Testing the harmonic approximation for a quadratic-plus-quartic potential in three dimensions

(a) A particle in three dimensions has H = −∇² + V with V = 9r⁴ + 2r² (ħ²/2m = 1). E₀ is its lowest energy with angular momentum ℓ = 1. Let C be the estimate of E₀ from the harmonic approximation at the minimum of V. Prove or refute the claim E₀ ≥ C.
(b) As in (a), with V = 9r⁴ + 4r².

Bounds are rounded outwards (lower ones down, upper ones up), and in the proof C is rounded towards E₀. Gaps and percentages come from the rounded numbers as printed.

(a) Writing ψ = rYf(r), with Y a spherical harmonic, makes f a radial function in 5 dimensions, with ∇²f = f″ + 4f′/r and weight r⁴.

V is least at r = 0, where V ≈ 2r², a 5-dimensional oscillator. So C = 5√2 < 7.08.

For real W(r), integrating ‖f′ + Wf‖² by parts gives H = A†A + U, with A = d/dr + W and U = V + div W − W², where div W = W′ + 4W/r (it is enough to treat f that vanish near r = 0). As A†A ≥ 0, E₀ ≥ inf U, and a number lies under U if the difference can be written with no negative term. With W = ar, U = 9r⁴ + (2 − a²)r² + 5a, and inf U is largest near a = 3.74. For W = 4r,
  div W = 20 and W² = 16r²
  U = 9r⁴ − 14r² + 20
  U − 131/9 = 9r⁴ − 14r² + 49/9 = 9(r² − 7/9)² ≥ 0
so E₀ ≥ 131/9 > 14.55. That exceeds C, so the claim is true here.

Upper bound. The mean energy of any trial state is at least E₀. The state f = e^(−ar²/2) has ⟨rⁿ⁺²⟩/⟨rⁿ⟩ = (n + 5)/(2a), and kinetic energy 5a/2. So ⟨H⟩ = 5a/2 + 315/(4a²) + 5/a, which has a minimum near a = 4.15, and a = 4 gives E₀ ≤ 10 + 315/64 + 5/4 = 1035/64 < 16.18.

A more flexible state does better. Take f = (1 + r²)φ with φ = e^(−21r²/8), so that f′/φ = −21r³/4 − 13r/4. Averaging over the normalized φ², ⟨rⁿ⁺²⟩/⟨rⁿ⟩ = 2(n + 5)/21, so ⟨r²⟩ = 10/21, ⟨r⁴⟩ = 20/63, ⟨r⁶⟩ = 40/147 and ⟨r⁸⟩ = 880/3087. Then
  norm = ⟨r⁴ + 2r² + 1⟩ = 20/63 + 20/21 + 1 = 143/63
  kinetic = ⟨441r⁶/16 + 273r⁴/8 + 169r²/16⟩ = 15/2 + 65/6 + 845/168 = 3925/168
  potential = ⟨9r⁸ + 20r⁶ + 13r⁴ + 2r²⟩ = 880/343 + 800/147 + 260/63 + 20/21 = 40400/3087
and E₀ ≤ (3925/168 + 40400/3087)/(143/63) < 16.06.

So 14.55 ≤ E₀ ≤ 16.06, a gap of 9.4% of the height above the bottom of the well. Numerically (uncertified) E₀ ≈ 16.040. On the same scale the lower bound misses it by 9.3%, and the upper bounds 16.18 and 16.06 by 0.87% and 0.12%. C ≈ 7.071 lies below the numerical E₀ by 56% of that scale.

(b) V is least at r = 0, where V ≈ 4r², a 5-dimensional oscillator. So C = 5·2 = 10.

With W = ar, U = 9r⁴ + (4 − a²)r² + 5a, and inf U is largest near a = 3.93. For W = 4r,
  div W = 20 and W² = 16r²
  U = 9r⁴ − 12r² + 20
  U − 16 = 9r⁴ − 12r² + 4 = 9(r² − 2/3)² ≥ 0
so E₀ ≥ 16. That exceeds C, so the claim is true here.

Upper bound. The state f = e^(−ar²/2) has ⟨rⁿ⁺²⟩/⟨rⁿ⟩ = (n + 5)/(2a), and kinetic energy 5a/2. So ⟨H⟩ = 5a/2 + 315/(4a²) + 10/a, which has a minimum near a = 4.31, and a = 9/2 gives E₀ ≤ 45/4 + 35/9 + 20/9 = 625/36 < 17.362.

A more flexible state does better. Take f = (1 + r²)φ with φ = e^(−11r²/4), so that f′/φ = −11r³/2 − 7r/2. Averaging over the normalized φ², ⟨rⁿ⁺²⟩/⟨rⁿ⟩ = (n + 5)/11, so ⟨r²⟩ = 5/11, ⟨r⁴⟩ = 35/121, ⟨r⁶⟩ = 315/1331 and ⟨r⁸⟩ = 315/1331. Then
  norm = ⟨r⁴ + 2r² + 1⟩ = 35/121 + 10/11 + 1 = 266/121
  kinetic = ⟨121r⁶/4 + 77r⁴/2 + 49r²/4⟩ = 315/44 + 245/22 + 245/44 = 525/22
  potential = ⟨9r⁸ + 22r⁶ + 17r⁴ + 4r²⟩ = 2835/1331 + 630/121 + 595/121 + 20/11 = 18730/1331
and E₀ ≤ (525/22 + 18730/1331)/(266/121) = 5315/308 < 17.257.

So 16.000 ≤ E₀ ≤ 17.257, a gap of 7.3% of the height above the bottom of the well. Numerically (uncertified) E₀ ≈ 17.2404. On the same scale the lower bound misses it by 7.2%, and the upper bounds 17.362 and 17.257 by 0.71% and 0.096%. C = 10 lies below the numerical E₀ by 42% of that scale.